Two-sided bounds on the detachment energies of HCS⁻

HCS⁻ lies in the yz plane, with z pointing from C to S and H on the +y side. It has C–H = 1.15 Å, C–S = 1.69 Å and ∠HCS = 105°. Ĥ is the Coulomb Hamiltonian of 12 electrons (12 more are frozen) in 9 orbitals: 6a′² 7a′² 8a′² 9a′² 2a″² 10a′² of Hartree–Fock (RHF) in aug-cc-pVDZ, and the 3 virtual combinations closest to the STO-3G space. Its rounded integrals define a finite-basis problem, not the continuum one. Energies are in eV, with totals counted from E(RHF) = −435.911 Eh. The Fock levels are 6a′ −21.25 (54% on S), 7a′ −13.82 (41% on S), 8a′ −7.94 (43% on S), 9a′ −5.35 (53% on C), 2a″ −4.44 (76% on S), 10a′ −1.86 (62% on S), 3a″ 11.12 (76% on C), 11a′ 19.92 (51% on S) and 12a′ 21.84 (51% on C). Percentages are uncertified weights of orbitals on atoms and, below, of vectors in excitations i → a of the RHF determinant (only the largest are listed).

ψ is the lowest of 1316 ¹A′ states (in Cs). Bound the vertical detachment energies I₁ ≤ I₂ ≤ …, counted within each symmetry, to ²A′ and ²A″ states of HCS in the same orbitals, with trial spaces of up to n + 1 holes and n particles (1h, 2h1p, …) and sharp floors under higher levels. Bounds are rounded outwards. Widths are taken from the printed bounds; other table entries, intermediate steps and diagnostics use unrounded values.

As exceptions, the intervals for I + ε and comparisons between bounds come from the printed numbers. In the tables, the Ritz value θ₁ is an upper bound, and so is rounded up.

A converged Temple bound fixes ψ's energy at −1.9650. Counted from there, Ritz values θ_j are upper bounds on I_j. Let W be the Gram matrix of their residuals, with W₁₁ = σ₁². Let β_m be level m + 1, rounded down after an untimed diagonalization and proved by a Cholesky factorization, so that I_(m+1) ≥ β_m. If θ_m < β_m, the eigenvalues of the m×m matrix θ_j δ_jk − W_jk/√((β_m − θ_j)(β_m − θ_k)) are lower bounds on I₁ to I_m (Lehmann; Temple for m = 1).

²A′ has 3080 states, beginning with 86% 10a′ hole, 71% 9a′ hole, 54% 2a″ 10a′ → 3a″ and 57% 8a′ hole, and β₁ = 4.00, β₂ = 6.53 and β₃ = 7.19. The bare 10a′ hole has θ = 1.862 + 1.965, and 25% of its variance is from 2h1p terms; its largest part is 7.2% 8a′ 2a″ 10a′ → 3a″ 11a′. At 3h2p, θ₁ = 1.248, θ₂ = 4.286, W₁₁ = 10.90, W₂₂ = 14.26 and |W₁₂| = 1.861. Temple gives I₁ ≥ 1.248 − 10.90/(4.00 − 1.248) ≈ −2.72. For m = 2 the diagonal is 1.248 − 10.90/5.282 = −0.82 and 4.286 − 14.26/2.244 = −2.07, and the coupling 1.861/√(5.282×2.244) = 0.541, so I₁ ≥ −2.27 and I₂ ≥ −0.62.
space | size | ms | θ₁ | σ₁ | I₁ ≥ (m = 1) | I₁ ≥ (m = 2) | I₁ ≥ (m = 3) | I₂ without β₁
1h | 5 | 25 | 3.83 | 9.77 | −550 | – | – | ≤ 7.32
2h1p | 67 | 25 | 2.74 | 8.00 | −47.86 | −63.72 | – | [−14.11, 5.65]
3h2p | 422 | 34 | 1.25 | 3.30 | −2.72 | −2.27 | −86.41 | [−0.62, 4.29]
4h3p | 1322 | 260 | 1.12 | 1.91 | −0.15 | 0.42 | 0.50 | [2.89, 4.06]
5h4p | 2411 | 2200 | 1.068 | 0.529 | 0.972 | 1.016 | 1.021 | [3.87, 4.01]
6h5p | 2965 | 5300 | 1.0653 | 0.187 | 1.0533 | 1.0588 | 1.0595 | [3.988, 4.002]
At 6h5p, m = 3 is 2.1 times as tight as Temple.

²A″ has 2968 states, beginning with 76% 10a′² → 3a″, 92% 2a″ hole, 84% 9a′ 10a′ → 3a″ and 63% 9a′ 10a′ → 3a″, and β₁ = 4.51, β₂ = 6.58 and β₃ = 8.08. The bare 2a″ hole has θ = 4.443 + 1.965, and 13% of its variance is from 2h1p terms; its largest part is 6.5% 7a′ 8a′ 2a″ → 12a′². At 5h4p, Temple gives I₁ ≥ 3.472 − 0.8933²/(4.51 − 3.472) ≈ 2.70.
space | size | ms | θ₁ | σ₁ | I₁ ≥ (m = 1) | I₁ ≥ (m = 2) | I₁ ≥ (m = 3) | I₂ without β₁
1h | 1 | 14 | 6.41 | 8.26 | – | – | – | –
2h1p | 47 | 43 | 5.30 | 8.29 | – | −86.61 | – | [−48.30, 5.97]
3h2p | 382 | 57 | 4.34 | 6.18 | −212 | −13.40 | −60.44 | [2.12, 4.61]
4h3p | 1282 | 450 | 3.53 | 2.06 | −0.78 | 2.13 | 2.58 | [3.75, 4.56]
5h4p | 2335 | 4300 | 3.48 | 0.893 | 2.70 | 3.21 | 3.29 | [4.488, 4.513]
6h5p | 2873 | 7300 | 3.463 | 0.220 | 3.416 | 3.447 | 3.452 | [4.5059, 4.5118]
At 4h3p, m = 3 is 4.5 times as tight as Temple.

The best bounds, including those from β, compare with Koopmans' theorem (ε is the Fock level, as rounded) as follows, for the distinct tabulated levels enclosed to within 2 eV:
state | largest part | I | width/I | Koopmans' −ε | I + ε
1 ²A′ | 86% 10a′ hole | [1.0595, 1.0653] | 0.55% | 1.86 | [−0.8005, −0.7947]
1 ²A″ | 76% 10a′² → 3a″ | [3.452, 3.463] | 0.32% | – | –
2 ²A′ | 71% 9a′ hole | [4.00, 4.002] | 0.050% | 5.35 | [−1.350, −1.348]
2 ²A″ | 92% 2a″ hole | [4.51, 4.5118] | 0.040% | 4.44 | [0.0700, 0.0718]

So 2 ²A′ lies at least 0.5080 eV below 2 ²A″, against Koopmans' order.